Bounds on the strength of the ³A″ → ³A′ line of triplet HOO⁺

HOO⁺ lies in the yz plane, with z pointing from O to O′ and H on the +y side. It has O–H = 1.03 Å, O–O′ = 1.22 Å and ∠HOO′ = 117°. Ĥ is the Coulomb Hamiltonian of 12 electrons (4 more are frozen) in 9 orbitals: 3a′² 4a′² 5a′² 6a′² 1a″² 7a′¹ 2a″¹ of Hartree–Fock (ROHF) in cc-pVDZ, and the 2 virtual combinations closest to the STO-3G space. Its rounded integrals define a finite-basis problem, not the continuum one. Energies are in mEh, with totals counted from E(ROHF) = −149.792 Eh. The spin-averaged Fock levels are 3a′ −2055, 4a′ −1543, 5a′ −1184 (45% on O′), 6a′ −1082 (74% on O), 1a″ −1080 (66% on O), 7a′ −659 (88% on O′), 2a″ −613 (66% on O′), 8a′ 56 (57% on H) and 9a′ 203 (50% on O). Percentages are uncertified weights of orbitals on atoms and, below, of vectors in excitations i → a of the ROHF determinant (only the largest are listed). The active orbitals are then relaxed to minimize the mean energy of the two states below (CASSCF), and keep their names.

ψ₀ is the lowest of 1722 ³A″ states and ψ₁ the lowest of 1680 ³A′ states (in Cs), ω above it. Bound T = |⟨ψ₁|Σx|ψ₀⟩|, with the sum over electrons, in bohr, and this component's oscillator strength f = ⅔ωT² (ω in Eh), given sharp floors under the next level of each symmetry. The trial pairs φ₀, φ₁ start from the determinant with ROHF's occupations and its best combination of single excitations (rank 0/1), and are improved by the Ritz method in their Krylov spaces. Bounds are rounded outwards. Widths are taken from the printed bounds; other table entries, intermediate steps and diagnostics use unrounded values.

As an exception, the bounds on f come from the printed ones on T and ω. The sines s₀ and s₁ and the margin e are rounded up, and the percentage after “at least” down.

ψ₁ is 93% 1a″ → 7a′. The second levels, rounded down and proved by untimed Cholesky factorizations, are β = 103 for ³A″ (62% 6a′ → 7a′) and 145 for ³A′ (94% 6a′ → 2a″). Filling the highest eigenvalues of x in these orbitals, 0.65, 0.62, 0, 0, 0, 0 and 0, with 12 electrons gives ‖Σx‖ ≤ 2.6.

A trial state with mean energy E and spread σ is within an angle tan θ ≤ σ/(β − E) of its target; call the resulting sines s₀ and s₁. Let t = |⟨φ₁|Σx|φ₀⟩|, and let Δ_j = √(‖Σx φ_j‖² − t²) be the size of whatever else the operator makes of φ_j. Splitting each ψ along and across its φ, Cauchy–Schwarz puts T within e = s₁Δ₀ + s₀Δ₁ + s₀s₁‖Σx‖ of t cos θ₀ cos θ₁.

At Krylov 12, tan θ₀ ≤ 5.589/(103 + 113.088) and tan θ₁ ≤ 1.432/(145 − 64.469), so s₀ = 0.0259 and s₁ = 0.0178. There t = 0.06347, Δ₀ = 0.619 (82% 4a′ → 2a″ and 4.1% 5a′ → 2a″) and Δ₁ = 0.872 (42% 3a′ → 7a′ and 40% 4a′ 1a″ → 7a′ 2a″). So e = 0.0178×0.619 + 0.0259×0.872 + 0.0259×0.0178×2.6 ≈ 0.035, and T lies between 0.9995×0.06347 − e and 0.06347 + e, in [0.028, 0.099]. Temple's corrections σ²/(β − E) are 0.145 and 0.0255, which put ω in [177.53, 177.71] about E₁ − E₀ = 177.557.
trial pair | dimensions | ms | t | Δ₀ | Δ₁ | s₀ | s₁ | T | ω | f
rank 0/1 | 1/13 | 0.7 | 0.03965 | 0.632 | 0.896 | no bound, as E > β | – | – | – | –
Krylov 2 | 2/2 | 19 | 0.04532 | 0.628 | 0.880 | 0.703 | 0.942 | [0, 3.0] | [−327, 359] | ≤ 2.2
Krylov 4 | 4/4 | 38 | 0.05345 | 0.621 | 0.870 | 0.352 | 0.559 | [0, 1.3] | [137, 203] | [0, 0.23]
Krylov 6 | 6/6 | 57 | 0.06019 | 0.619 | 0.871 | 0.233 | 0.189 | [0, 0.50] | [172, 189] | [0, 0.032]
Krylov 8 | 8/8 | 76 | 0.06249 | 0.618 | 0.872 | 0.123 | 0.0891 | [0, 0.26] | [176.6, 180.6] | [0, 0.0082]
Krylov 12 | 12/12 | 120 | 0.06347 | 0.619 | 0.872 | 0.0259 | 0.0178 | [0.028, 0.099] | [177.53, 177.71] | [0, 0.0012]
Krylov 16 | 16/16 | 150 | 0.06454 | 0.619 | 0.872 | 0.00973 | 0.0153 | [0.046, 0.083] | [177.556, 177.596] | [0.00025, 0.00082]
Krylov 24 | 24/24 | 220 | 0.06503 | 0.619 | 0.872 | 0.000676 | 0.00198 | [0.0632, 0.0669] | [177.576, 177.577] | [0.000472, 0.000530]

At Krylov 24, 67% of e comes from the upper state's angle alone; the upper state is 81 below its β, and the lower one 216. T's interval, of first order in the errors, is 5.7% of its middle wide, while ω's, of second order, is 0.00056%. This space has no diffuse or outer correlating orbitals, so the real line can lie far from the model's. The starting pair gives f = 0.000165, at least 65% too low.